The spectral gap from a supersymmetric partner

(a) On the line let W = −(1/2)e^(−2x) + (3/2)e^x and H₋ = −d²/dx² + W² − W′. Its gap Δ is the slowest relaxation rate of the diffusion dX = −2W(X)dt + √2·dB. Bound Δ.
(b) As in (a), with W = −2e^(−2x) + (3/2)e^x.

Bounds are rounded outwards (lower ones down, upper ones up). Percentages come from the rounded numbers as printed.

(a) With Q = d/dx + W, H₋ = Q†Q annihilates the normalizable exp(−∫W). QQ† has the same spectrum without that zero, so Δ is the lowest level of H = QQ† = −d²/dx² + V, with V = W² + W′. Put y = e^(−x) > 0, so that y′ = −y and V = y⁴/4 + y² − 3y/2 + 3/(2y) + 9/(4y²).

As H = H₋ + 2W′ and
  y(2W′ − 39/8) = 2y³ − 39y/8 + 3 = 2y(y − 3/4)² + 3(y − 1)² ≥ 0
the Bakry–Émery bound is Δ ≥ 39/8 = 4.875.

For real w(x), integrating ‖ψ′ + wψ‖² by parts gives H = A†A + U, with A = d/dx + w and U = V + w′ − w². As A†A ≥ 0, Δ ≥ inf U, and a number lies under U if the difference can be written with no negative term.

With w = by + a, U = y⁴/4 + (1 − b²)y² − (2ab + b + 3/2)y − a² + 3/(2y) + 9/(4y²), and inf U is largest near a = 3.11 and b = −2.74. For w = 3 − 8y/3,
  w′ = 8y/3 and w² = 64y²/9 − 16y + 9
  U = y⁴/4 − 55y²/9 + 103y/6 − 9 + 3/(2y) + 9/(4y²)
  y²(U − 6) = y⁶/4 − 55y⁴/9 + 103y³/6 − 15y² + 3y/2 + 9/4 = (y − 1)²[y(y − 9/4)²(y/4 + 13/8) + (395/576)(y − 5/3)² + 13y/3456 + 1789/5184] + y/18 ≥ 0
so Δ ≥ 6.

No orthogonality is needed for an upper bound on the partner. Take ψ = φ = y⁴ e^(−10y/3), so that ψ′/φ = 10y/3 − 4. Averaging over the normalized φ², ⟨yⁿ⁺¹⟩/⟨yⁿ⟩ = 3(n + 8)/20, so ⟨1/y²⟩ = 200/189, ⟨1/y⟩ = 20/21, ⟨y⟩ = 6/5, ⟨y²⟩ = 81/50 and ⟨y⁴⟩ = 8019/2000. Then
  kinetic = ⟨100y²/9 − 80y/3 + 16⟩ = 18 − 32 + 16 = 2
  potential = ⟨y⁴/4 + y² − 3y/2 + 3/(2y) + 9/(4y²)⟩ = 8019/8000 + 81/50 − 9/5 + 10/7 + 50/21 = 778159/168000
and Δ ≤ 2 + 778159/168000 < 6.632.

So 6.000 ≤ Δ ≤ 6.632, a gap of 9.6% of Δ itself. Numerically (uncertified) Δ ≈ 6.5665. On the same scale the lower bounds 4.875 and 6.000 miss it by 26% and 8.6%, and the upper by 1.0%.

(b) Put y = e^(−x) > 0, so that y′ = −y and V = 4y⁴ + 4y² − 6y + 3/(2y) + 9/(4y²).

As H = H₋ + 2W′ and
  y(2W′ − 47/6) = 8y³ − 47y/6 + 3 = (y − 7/12)²(8y + 47/6) + (3/2)(y − 17/36)² ≥ 0
the Bakry–Émery bound is Δ ≥ 47/6 > 7.833.

With w = ky + b + a/y, U = 4y⁴ + (4 − k²)y² − (2bk + k + 6)y − 2ak − b² + (−2ab + a + 3/2)/y + (9/4 − a²)/y², and inf U is largest near a = 0.951, b = 2.83 and k = −5.14. For w = −5y + 8/3 + 1/y,
  w′ = 5y + 1/y and w² = 25y² − 80y/3 − 26/9 + 16/(3y) + 1/y²
  U = 4y⁴ − 21y² + 77y/3 + 26/9 − 17/(6y) + 5/(4y²)
  y²(U − 359/36) = 4y⁶ − 21y⁴ + 77y³/3 − 85y²/12 − 17y/6 + 5/4 = (y − 1)²[(y − 7/12)²(4y² + 38y/3 + 29/12) + 2(y − 197/432)² + 1097/93312] ≥ 0
so Δ ≥ 359/36 > 9.972.

Take ψ = φ = y⁶ e^(−15y/2), so that ψ′/φ = 15y/2 − 6. Averaging over the normalized φ², ⟨yⁿ⁺¹⟩/⟨yⁿ⟩ = (n + 12)/15, so ⟨1/y²⟩ = 45/22, ⟨1/y⟩ = 15/11, ⟨y⟩ = 4/5, ⟨y²⟩ = 52/75 and ⟨y⁴⟩ = 728/1125. Then
  kinetic = ⟨225y²/4 − 90y + 36⟩ = 39 − 72 + 36 = 3
  potential = ⟨4y⁴ + 4y² − 6y + 3/(2y) + 9/(4y²)⟩ = 2912/1125 + 208/75 − 24/5 + 45/22 + 405/88 = 713741/99000
and Δ ≤ 3 + 713741/99000 < 10.210.

So 9.972 ≤ Δ ≤ 10.210, a gap of 2.3% of Δ itself. Numerically (uncertified) Δ ≈ 10.1699. On the same scale the lower bounds 7.833 and 9.972 miss it by 23% and 1.9%, and the upper by 0.39%.